The equation of state of the Hubbard model on the square lattice

Spin-½ electrons move on an infinite two-dimensional lattice. The bond vectors, in the lattice basis, are (1,0), (0,1). Each site has four bonds.

  H = −Σ_bonds t T_ij + Σ_sites U d_i,

with T_ij = Σ_σ (c†_iσ c_jσ + h.c.), n_i = n_i↑ + n_i↓ and d_i = n_i↑ n_i↓. Here t = 1 and U = 5. Let e(n) be the ground-state energy per site at n electrons per site. What do bounds on it prove about the chemical potential, the charge gap at n = 1 and phase separation?

Bounds are rounded outwards (lower ones down, upper ones up), and the lines' intercepts down; a tiny safety margin can shift even round values. Percentages come from the printed numbers.

Lower bounds come from Anderson's argument. In a symmetry-averaged state equivalent terms have equal means, so one cell of H − μ Σ n_i has the same mean as any cluster operator h with the same total coefficient for each type of term. That mean is at least the lowest level of h over all particle numbers. The coefficients are optimized on the sites 00 01 10 11, and then on 00 01 02 10 11 12 20 21, there with T_ij and S_i·S_j allowed on further pairs (S_i the spin at i), in 12 s a point. Sites are named by position, so 10 is the site at (1,0). Upper bounds are from mean-field states or strips in matrix-product states of bond dimension up to 64. The gap between the two is given relative to the energy that the upper bound gains over uncorrelated sites, filled at random so as to minimize just the on-site terms.

At n = 1, with sites numbered from 1 as listed, the coefficients on four sites, at μ = 4.05, round to
  h = −2(T_12 + T_13 + T_24 + T_34)/4 + 5(d_1 + d_2 + d_3 + d_4)/4 − 4.05(n_1 + n_2 + n_3 + n_4)/4.
With 0, 1, 2, … electrons the lowest levels are about 0.00, −2.01, −3.81, −4.57, −5.357, −5.347, −5.357, −4.34, −3.10. The proved minimum gives e ≥ −5.3574 + 4.05 ≥ −1.308.

The table's other lower bounds, including all those on 8 sites, come from separate certificates that are not shown. Unless stated otherwise, what follows uses the better lower bound in each row. Each certificate holds at every density, as a line of slope μ below e(n).
n | lower bound, 4 sites | lower bound, 8 sites | upper bound | uncorrelated sites | gap | the better bound's line
1/4 | −1.001 | −0.950 | −0.737 | 0 | 29% | −0.164 − 3.144n
1/3 | −1.261 | −1.098 | −0.874 | 0 | 26% | −0.57 − 1.585n
1/2 | −1.782 | −1.300 | −1.004 | 0 | 29% | −0.877 − 0.846n
2/3 | −1.624 | −1.367 | −0.985 | 0 | 39% | −1.422 + 0.082n
3/4 | −1.545 | −1.328 | −0.949 | 0 | 40% | −1.994 + 0.888n
1 | −1.308 | −0.970 | −0.681 | 0 | 42% | −3.472 + 2.502n
5/4 | −0.295 | −0.078 | 0.300 | 1.250 | 40% | −5.218 + 4.112n
Exactly, e(0) = 0 and e(2) = 5.

Since e is convex, its slopes on either side of n lie between those of any chords to a lower and a higher density. The best chords give:
  n = 1/4: μ ≥ (−0.950 − 0)/0.25 ≥ −3.80 and μ ≤ (−1.004 + 0.950)/0.25 ≤ −0.21
  n = 1/3: μ ≥ (−1.098 − 0)/(1/3) ≥ −3.30 and μ ≤ (−0.985 + 1.098)/(1/3) ≤ 0.34
  n = 1/2: μ ≥ (−1.300 + 0.737)/0.25 ≥ −2.26 and μ ≤ (−0.681 + 1.300)/0.5 ≤ 1.24
  n = 2/3: μ ≥ (−1.367 + 0.874)/(1/3) ≥ −1.48 and μ ≤ (−0.681 + 1.367)/(1/3) ≤ 2.06
  n = 3/4: μ ≥ (−1.328 + 0.874)/(5/12) ≥ −1.09 and μ ≤ (−0.681 + 1.328)/0.25 ≤ 2.59
  n = 1: μ ≥ (−0.970 + 1.004)/0.5 ≥ 0.06 and μ ≤ (0.300 + 0.970)/0.25 ≤ 5.08
  n = 5/4: μ ≥ (−0.078 + 0.681)/0.25 ≥ 2.41 and μ ≤ (5 + 0.078)/0.75 ≤ 6.78
The charge gap at n = 1, the jump of the slope, is at most 5.08 − 0.06 = 5.02. Chords cannot show that it is positive.

If two densities coexist, e is linear between them. That rules out these pairs, and any that enclose them:
  0 and 1/2: mixed with weights 1/2 and 1/2, they have energy at least −0.650, but e(1/4) ≤ −0.737;
  1/4 and 1: mixed with weights 2/3 and 1/3, they have energy at least −0.957, but e(1/2) ≤ −1.004;
  2/3 and 5/4: mixed with weights 3/7 and 4/7, they have energy at least −0.631, but e(1) ≤ −0.681;
  1 and 2: mixed with weights 3/4 and 1/4, they have energy at least 0.522, but e(5/4) ≤ 0.300.

At a given μ the density minimizes e − μn. A line a + sn and a trial value Φ of e − μn then require a + (s − μ)n ≤ Φ.
  At μ = −1.5 the state with n = 1/3 reaches −0.374, so n ≥ (−0.374 + 0.164)/(−3.144 + 1.5) ≥ 0.12 and n ≤ (−0.374 + 1.422)/(0.082 + 1.5) ≤ 0.67.
  At μ = 0 the state with n = 1/2 reaches −1.004, so n ≥ (−1.004 + 0.570)/(−1.585) ≥ 0.27 and n ≤ (−1.004 + 3.472)/2.502 ≤ 0.99.
  At μ = 1 the state with n = 3/4 reaches −1.699, so n ≥ (−1.699 + 0.877)/(−0.846 − 1) ≥ 0.44 and n ≤ (−1.699 + 5.218)/(4.112 − 1) ≤ 1.14.
  At μ = 2.5 the state with n = 1 reaches −3.181, so n ≥ (−3.181 + 1.994)/(0.888 − 2.5) ≥ 0.73 and n ≤ (−3.181 + 5.218)/(4.112 − 2.5) ≤ 1.27.